Choosing N-representability conditions beyond P, Q and G: two C–N π bonds and one C–S σ bond of the molecule N#CSO with its C–S bond stretched to 3.85 Å

The molecule CHNOS (SMILES N#CSO), with its C–S bond stretched from 1.69 to 3.85 Å. Bond lengths in Å: N–C 1.15. We keep 6 electrons in 6 localized RHF/6-31G orbitals, and freeze the other 32. Filled in the mean field: 1 = σ(C–S), 2 = π(N–C), 3 = π′(N–C). Empty: 4 = σ*(C–S), 5 = π*(N–C), 6 = π*′(N–C).

H = Σ h_pq E_pq + ½ Σ (pq|rs)(E_pq E_rs − δ_qr E_ps), where E_pq = a_p†a_q + b_p†b_q, and a and b annihilate up and down electrons. Our bounds are for this finite model, defined by these rounded integrals, with h_pq = h_qp, (pq|rs) = (qp|rs) = (rs|pq) and all others zero. All energies are in millihartree.
h11 = −2180, h22 = −2513, h33 = −2512, h44 = −1403, h55 = −2199, h66 = −2199, h13 = −4, h14 = −534, h25 = 44, h34 = 5, h36 = 44, h45 = −1
(11|11) = 462, (11|22) = 335, (11|33) = 335, (11|44) = 291, (11|55) = 385, (11|66) = 385, (22|22) = 521, (22|33) = 479, (22|44) = 196, (22|55) = 522, (22|66) = 484, (33|33) = 521, (33|44) = 196, (33|55) = 484, (33|66) = 522, (44|44) = 353, (44|55) = 216, (44|66) = 216, (55|55) = 553, (55|66) = 509, (66|66) = 553
(12|12) = 26, (13|13) = 26, (14|14) = 120, (15|15) = 46, (16|16) = 46, (23|23) = 21, (24|24) = 6, (25|25) = 157, (26|26) = 15, (34|34) = 6, (35|35) = 15, (36|36) = 157, (45|45) = 11, (46|46) = 11, (56|56) = 22
(11|14) = 126, (11|25) = −101, (11|36) = −101, (22|13) = 1, (22|14) = 107, (22|25) = 47, (22|34) = −1, (22|36) = 41, (33|13) = 1, (33|14) = 107, (33|25) = 41, (33|34) = −2, (33|36) = 47, (44|13) = −1, (44|14) = −37, (44|25) = −34, (44|34) = 1, (44|36) = −34, (55|13) = 1, (55|14) = 131, (55|25) = 15, (55|34) = −1, (55|36) = 15, (66|13) = 1, (66|14) = 131, (66|25) = 15, (66|34) = −2, (66|36) = 15
(12|15) = −34, (12|24) = 11, (12|45) = −16, (13|16) = −34, (13|34) = 11, (13|46) = −16, (14|25) = −44, (14|34) = −1, (14|36) = −44, (15|24) = −14, (15|45) = 22, (16|34) = −14, (16|46) = 22, (23|26) = 3, (23|35) = 3, (23|56) = 19, (24|45) = −6, (25|36) = 126, (25|46) = −1, (26|35) = 15, (34|46) = −6, (36|46) = −1

How cheaply can we bound the energy E of the lowest singlet to within 2? The variational 2-RDM (two-electron reduced density matrix) lower bound, or bootstrap, is a semidefinite program. Its unknowns are the one- and two-body moments (expectation values), and it minimizes ⟨H⟩ under conditions that the true state meets. The moments that it finds, the minimizer, need not be those of any state. They can be taken real, and averaged over spin rotations. We start with the sum rules ⟨N⟩ = 6, ⟨E_pq N⟩ = 6⟨E_pq⟩ and ⟨S²⟩ = 0, and with ⟨O†O⟩ ≥ 0 for every O that removes two electrons (the P condition), adds two (Q) or moves one (G). At each step we try further conditions, going on to larger ones, up to a limit, if none gains much. We shortlist them by their results, and from that list keep the cheapest that meets the target, or else the cheapest that gains at least nine tenths as much as the best.

For orbital 1, say, α1 = a1†a1, β1 = b1†b1, α1′ = 1 − α1, n1 = E11, m1 = 2 − n1, S1 is its spin, and z1, s1 and d1 project on zero, single and double occupation. A configuration lists the number of electrons in each orbital. The upper bound comes from a truncated configuration-interaction (CI) trial state, here CI with a fixed number of electrons in each group of orbitals (2 in {1,4}, 2 in {2,5}, 2 in {3,6}), at −8616.42. Its main configurations, with their weights rounded down, are 222000 59.3%, 022200 15.1%, 122100 14.0%, 121101 2.0%, 112110 2.0%, 211011 1.4%. We build several such states with the help of full CI, which is affordable here, and pick one with a small error. Full CI also guides the search, by showing how much is left to gain. Numbers are computed in floating point unless they are called proved. Proved bounds are rounded outwards. Unproved energies and gains can be off by 1 in their last digit, as we round them so that they add up. Working uses the printed numbers, an expectation value given without working uses the unrounded moments, and a 0 may be a small number rounded.

Step 1. P, Q and G give −8637.77, which leaves a gap of 21.35. We show a few of the moments, rounded, in units of 10⁻³. We mostly pick ones that differ a lot from the trial state's, or that a test below depends on.
moment | meaning | trial state | minimizer
d4 | σ*(C–S) doubly occupied | 166 | 157
m1 | holes in σ(C–S) | 527 | 464
S2·S4 | spin correlation of π(N–C) and σ*(C–S) | −3 | −38
S3·S4 | spin correlation of π′(N–C) and σ*(C–S) | −3 | −38
E61² | a pair from σ(C–S) to π*′(N–C) | 0 | −131
E41m1 | an electron from σ(C–S) to σ*(C–S), times holes in σ(C–S) | 228 | 189
E52E63 | electrons from π(N–C) to π*(N–C) and from π′(N–C) to π*′(N–C) | −265 | −327
Against the trial state, the minimizer changes the terms of H that move no electrons by +5.5. Among the others, it saves most on moving two electrons from π(N–C) and π′(N–C) to π*(N–C) and π*′(N–C) (−16.5), then a pair from σ(C–S) to π*′(N–C) (−6.0), then a pair from σ(C–S) to π*(N–C) (−6.0).
With K = n4 + n5 + n6 electrons excited, ⟨K(K − 1)⟩/⟨K⟩ would be 1 for double excitations alone. It is 1.04 in the trial state and 1.33 in the minimizer, whose excitations come in larger bunches.

To find the numbered tests, we scan thousands of simple inequalities at the minimizer, and pick a few that it breaks, favouring short ones with a large estimated gain.

Erdahl's T1 condition is ⟨O†O + OO†⟩ ≥ 0 for any sum O of products of three annihilators. The three-body terms cancel.
(1) This tests the amplitude for moving an electron from σ(C–S) to σ*(C–S) with the T1 operators u = a1a4b4 and v = a1b1a4, writing (u,v) for ⟨u†v + vu†⟩.
(u,u) = ⟨α1α4β4 + α1′α4′β4′⟩ = ⟨α1′ − α1′α4 − α1′β4 + α4β4⟩ = 232 − 232 − 169 + 157 = −12, which is already impossible
(v,v) = ⟨α1β1α4 + α1′β1′α4′⟩ = ⟨α4 + α1′β1′ − α1′α4 − β1′α4⟩ = 289 + 159 − 232 − 169 = 47
(u,v) = ⟨b4†b1α1′ − b4†b1α4⟩ = 95 − 112 = −17
For O = 2u + v, (O,O) = 4(−12) + 47 + 4(−17) = −69, which is impossible. The trial state gives 0.

(2) X = n4 − m1, the electrons in σ(C–S) and σ*(C–S) less 2, takes integer values, so X² ≥ X.
⟨X⟩ = ⟨n4 − m1⟩ = 577 − 464 = 113
⟨X²⟩ = ⟨m1 + n4 + 2 z1 + 2 d4 − 2 m1n4⟩ = 464 + 577 + 2(159) + 2(157) − 2(801) = 71
⟨½X(X − 1)⟩ = ½(71) − ½(113) = −21, which is impossible. The trial state gives 0.

T2 is like T1, but for products of a creator followed by two annihilators. T2′ extends T2 by letting each of its two squares add its own single annihilators, on any of the same orbitals, to O. Braces limit O to some orbitals. Three sets in braces give the orbitals for each of O's three factors. Doublet or quartet limits O to that spin. We can ask that a few orbitals have a positive reduced density matrix, with only the electron numbers and spins that the other orbitals can complete. Its higher moments are new unknowns, shared with any other condition on those orbitals.
A condition's cost is its number of Lagrange multipliers: one for an equation or inequality, and r(r + 1)/2 for each spin block with r rows, which makes 2034 for P, Q and G. Its least eigenvalue is that of its matrix at the current minimizer, in the moments' units, with a row for each distinct product of operators. Its gain is the rise in the bound when we add it and solve again. A density matrix has a row for each allowed state. Higher moments are chosen to make the least eigenvalue as large as possible, even where kept conditions share them.
To search for good orbitals for a type of condition, we estimate the gains of many choices, solve with up to three of the most promising, and list the best. Other candidates may just take the orbitals of a numbered test. In all we solve with 14 conditions, and list 8.
condition | cost | least eigenvalue | gain
(1) with any coefficients | 3 | −16 | 2.07
T1 on {1,4} | 3 | −16 | 2.07
(2) for every choice of orbitals | 15 | – | 1.18
density matrix of {1,4} | 15 | −4.1 | 2.08
T2′ on {3,5} | 81 | −7.9 | 0.06
quartet T1 | 210 | −6.8 | 0.88
T1 on {1,3,4,6} | 220 | −22 | 7.39
T2 on {5,6}†{5,6}{2,3,5,6} | 355 | −19 | 3.42
We keep T1 on {1,3,4,6}, and the gap falls to 13.96.

Step 2.
moment | meaning | trial state | minimizer
d5 | π*(N–C) doubly occupied | 24 | 41
m2n4 | holes in π(N–C) times electrons in σ*(C–S) | 63 | 120
S1·S5 | spin correlation of σ(C–S) and π*(N–C) | −3 | 9
S3·S5 | spin correlation of π′(N–C) and π*(N–C) | 5 | 10
E52E63 | electrons from π(N–C) to π*(N–C) and from π′(N–C) to π*′(N–C) | −265 | −323
⟨K(K − 1)⟩/⟨K⟩ is 1.20, against 1.04 in the trial state.

(3) The spin of π′(N–C) can couple to π*(N–C) only while that holds one electron, and S3·S5 is −¾ in a singlet and ¼ in a triplet. So S3·S5 ≤ ¼ s5.
⟨¼ s5 − S3·S5⟩ = ¼(23) − 10 = −4.25, which is impossible. The trial state gives 6.5.

(4) The spin of π*(N–C) can't pair fully with π(N–C), σ*(C–S) and π*′(N–C) at once. They have spin j ≤ 3/2, and its product with a spin ½ is at least −(j + 1)/2. So S5·(S2 + S4 + S6) ≥ −(5/4) s5.
⟨(5/4) s5 + S2·S5 + S4·S5 + S5·S6⟩ = (5/4)(23) + (−17) + (−9) + (−11) = −8.25, which is impossible. The trial state gives 21. Mixing in 8.25/29.25 ≈ 28% of the trial state would repair it, so alone it can close at most that much of the gap.

We solve with 12 conditions, and list 7.
condition | cost | least eigenvalue | gain
(4) alone | 1 | – | 0.19
(3) for every choice of orbitals | 30 | – | 0.20
density matrix of {1,2,5} | 105 | −1.8 | 2.21
T2 on {2,5}†{1,4}{2,5} | 172 | −25 | 4.20
quartet T1 | 210 | −2.4 | 0.46
T2′ on {2,5}†{1,4}{2,5} | 336 | −29 | 4.58
T2 on {5,6}†{5,6}{2,3,5,6} | 355 | −9.7 | 0.77
We keep T2 on {2,5}†{1,4}{2,5}, and the gap falls to 9.76.

Step 3. The unit is now 10⁻⁴.
moment | meaning | trial state | minimizer
m2 | holes in π(N–C) | 941 | 1348
z2 | π(N–C) empty | 237 | 244
m2n5 | holes in π(N–C) times electrons in π*(N–C) | 1415 | 1629
S2·S4 | spin correlation of π(N–C) and σ*(C–S) | −28 | −304
E62E53 | electrons from π(N–C) to π*′(N–C) and from π′(N–C) to π*(N–C) | 141 | −327

(5) X = α2′ + β2′ − α5 takes integer values, so X(X − 1) ≥ 0.
⟨½X(X − 1)⟩ = ⟨α5 + α2′β2′ − α2′α5 − β2′α5⟩ = 541 + 244 − 446 − 368 = −29, which is impossible. The trial state gives 0.

(6) This tests the amplitude for moving a pair from σ(C–S) to σ*(C–S) with the T1 operators u = a2b2a5, v = a1b1a5, w = a2a3b6 and x = a4b4a5.
(u,u) = ⟨α2β2α5 + α2′β2′α5′⟩ = ⟨α5 + α2′β2′ − α2′α5 − β2′α5⟩ = −29, which is already impossible
(v,v) = ⟨α1β1α5 + α1′β1′α5′⟩ = ⟨α5 + α1′β1′ − α1′α5 − β1′α5⟩ = 1662
(w,w) = ⟨α2α3β6 + α2′α3′β6′⟩ = ⟨β6 + α2′α3′ − α2′β6 − α3′β6⟩ = 15
(x,x) = ⟨α4β4α5 + α4′β4′α5′⟩ = ⟨1 − α4 − β4 − α5 + α4β4 + α4α5 + β4α5⟩ = 6089
(u,v) = ⟨a2†b2†b1a1⟩ = 113
(u,w) = ⟨−a3†b6†b2a5⟩ = 37
(u,x) = ⟨a4†b4†b2a2⟩ = −45
(v,w) = 0
(v,x) = ⟨a4†b4†b1a1⟩ = −3097
(w,x) = 0
For O = 5u − 2v − 2w − x, (O,O) = 25(−29) + 4(1662) + 4(15) + 6089 − 20(113) − 20(37) − 10(−45) + 8(0) + 4(−3097) + 4(0) = −2866, which is impossible. The trial state gives 933. So alone it can close at most 2866/3799 ≈ 75% of the gap.

We solve with 25 conditions, and list 12.
condition | cost | least eigenvalue | gain
(6) alone | 1 | – | 0.52
(6) with any coefficients | 10 | −86 | 0.56
density matrix of {2,5} | 15 | −7.6 | 0.11
T1 on {1,4,5} | 37 | −97 | 0.48
quartet T1 on {2,3,4,5,6} | 55 | −34 | 0.44
T2′ on {2,6} | 81 | −16 | 0.00
T2′ on {2,5}†{1,4}{2,5} | 336 | −22 | 0.38
density matrices of {1,2,4}, {1,4,5}, {2,5,6} and {3,5,6} | 420 | −6.9 | 1.50
T2 on {5,6}†{2,5,6}{3,5,6} | 484 | −101 | 0.50
T2′ on {5,6}†{2,3}{2,5,6} | 520 | −100 | 0.54
T1 on {1,2,3,4,5} | 875 | −150 | 2.59
T2 on {1,2,4,5}†{2,4}{1,4,5} | 1200 | −82 | 0.74
The last addition has cut the gain of T2′ on {2,5}†{1,4}{2,5} from 4.58 to 0.38. We keep T1 on {1,2,3,4,5}, and the gap falls to 7.17.

Step 4.
moment | meaning | trial state | minimizer
m1m2 | holes in σ(C–S) times holes in π(N–C) | 627 | 443
S2·S4 | spin correlation of π(N–C) and σ*(C–S) | −28 | −91
S3·S4 | spin correlation of π′(N–C) and σ*(C–S) | −28 | −89
E32E65 | electrons from π(N–C) to π′(N–C) and from π*(N–C) to π*′(N–C) | 0 | −277
E52E63 | electrons from π(N–C) to π*(N–C) and from π′(N–C) to π*′(N–C) | −2648 | −2982
Against the trial state, the minimizer changes the terms of H that move no electrons by +5.5. Among the others, it saves most on moving two electrons from π(N–C) and π′(N–C) to π*(N–C) and π*′(N–C) (−7.8), then a pair from σ(C–S) to π*′(N–C) (−2.8), then a pair from σ(C–S) to π*(N–C) (−2.8).

(7) This tests the amplitude for moving two electrons from π(N–C) and π*(N–C) to π′(N–C) and π*′(N–C) with the T1 operators u = a1a2a5 and v = a1a3a6.
(u,u) = ⟨α1α2α5 + α1′α2′α5′⟩ = ⟨α5 + α1′α2′ − α1′α5 − α2′α5⟩ = 517 + 47 − 123 − 425 = 16
(v,v) = ⟨α1α3α6 + α1′α3′α6′⟩ = ⟨α6 + α1′α3′ − α1′α6 − α3′α6⟩ = 509 + 79 − 136 − 432 = 20
(u,v) = ⟨a3†a6†a5a2⟩ = −42
For O = u + v, (O,O) = 16 + 20 + 2(−42) = −48, which is impossible. The trial state gives 28.5.

We solve with 20 conditions, and list 11.
condition | cost | least eigenvalue | gain
T1 on {1}{2,3}{5,6} | 46 | −23 | 0.32
T2′ on {1,2} | 81 | 146 | 0.00
quartet T1 | 210 | −23 | 0.32
T2′ on {2,5}†{2,5}{3,6} | 336 | −44 | 0.37
density matrices of {1,2,3}, {1,2,4}, {1,2,5} and {1,2,6} | 420 | −0.84 | 0.06
density matrices of {1,2,4}, {1,4,5}, {2,5,6} and {3,5,6} | 420 | −1.3 | 0.26
T2 on {2,3,5,6}†{5,6}{2,3,6} | 1200 | −38 | 0.38
density matrices of {1,3,4,6} and {2,3,5,6} | 1720 | −2.0 | 2.47
all of T1 | 2695 | −49 | 1.55
quartet T2 on {1,3,4,5,6}†{1,3,4,5,6}{2,3,4,5,6} | 2850 | −29 | 0.76
T2′ on {2,3,5,6} | 2928 | −54 | 0.62
We keep the density matrices of {1,3,4,6} and {2,3,5,6}, and the gap falls to 4.70.

Step 5.
moment | meaning | trial state | minimizer
m1 | holes in σ(C–S) | 5272 | 4965
n4 | electrons in σ*(C–S) | 5272 | 4976
m1n4 | holes in σ(C–S) times electrons in σ*(C–S) | 8590 | 8119
E41E63 | electrons from σ(C–S) to σ*(C–S) and from π′(N–C) to π*′(N–C) | 670 | 960
E52E63 | electrons from π(N–C) to π*(N–C) and from π′(N–C) to π*′(N–C) | −2648 | −2895

We solve with 15 conditions, and list 9.
condition | cost | least eigenvalue | gain
density matrices of {1,2,3}, {1,2,4}, {1,2,5} and {1,2,6} | 420 | −0.38 | 0.07
T2′ on {1,2,3} | 606 | 59 | 0.00
all of T1 | 2695 | −28 | 0.54
quartet T2 on {2,3,4,5,6}†{1,3,4,5,6}{2,3,4,5,6} | 2850 | −7.2 | 0.07
T2′ on {1,2,4,5} | 2928 | −9.6 | 0.06
T2′ on {1,2,3,4,5,6}†{2,5}{1,2,3,5} | 4035 | −26 | 0.61
T2 on {1,2,4,5,6}†{1,4,5}{1,2,4,5,6} | 6600 | −11 | 0.10
T2′ on {1,2,4,5,6} | 10455 | −27 | 0.31
all of T2′ | 30201 | −83 | 2.36
We keep all of T2′, and the gap falls to 2.34.

We stop here, as the conditions have grown too costly.

These five additions cost 33188, and fall short of the target. Leaving out each addition in turn would lose 0.00, 0.00, 0.00, 0.10 and 2.36. For comparison, P, Q and G would leave 5.62 with all of T1 at a cost of 2695, or 2.44 with all of T2′ at a cost of 30201.

For the conditions that we kept, the Lagrange multipliers write H as a constant plus terms with nonnegative expectation values (a sum-of-squares certificate, too long to print). Rounding them and the trial state, checking in exact arithmetic and rounding the result outwards proves −8618.77 ≤ E ≤ −8616.42.
Evaluating the certificate in the trial state shows where the remaining gap is, rounded so as to add up: 0.06 in Q, 0.62 in G, 0.29 in the density matrices of {1,3,4,6} and {2,3,5,6} and 1.37 in all of T2′. The other conditions have under 0.01 each. Full CI gives −8617.51, so 1.09 of the gap is the trial state's own error.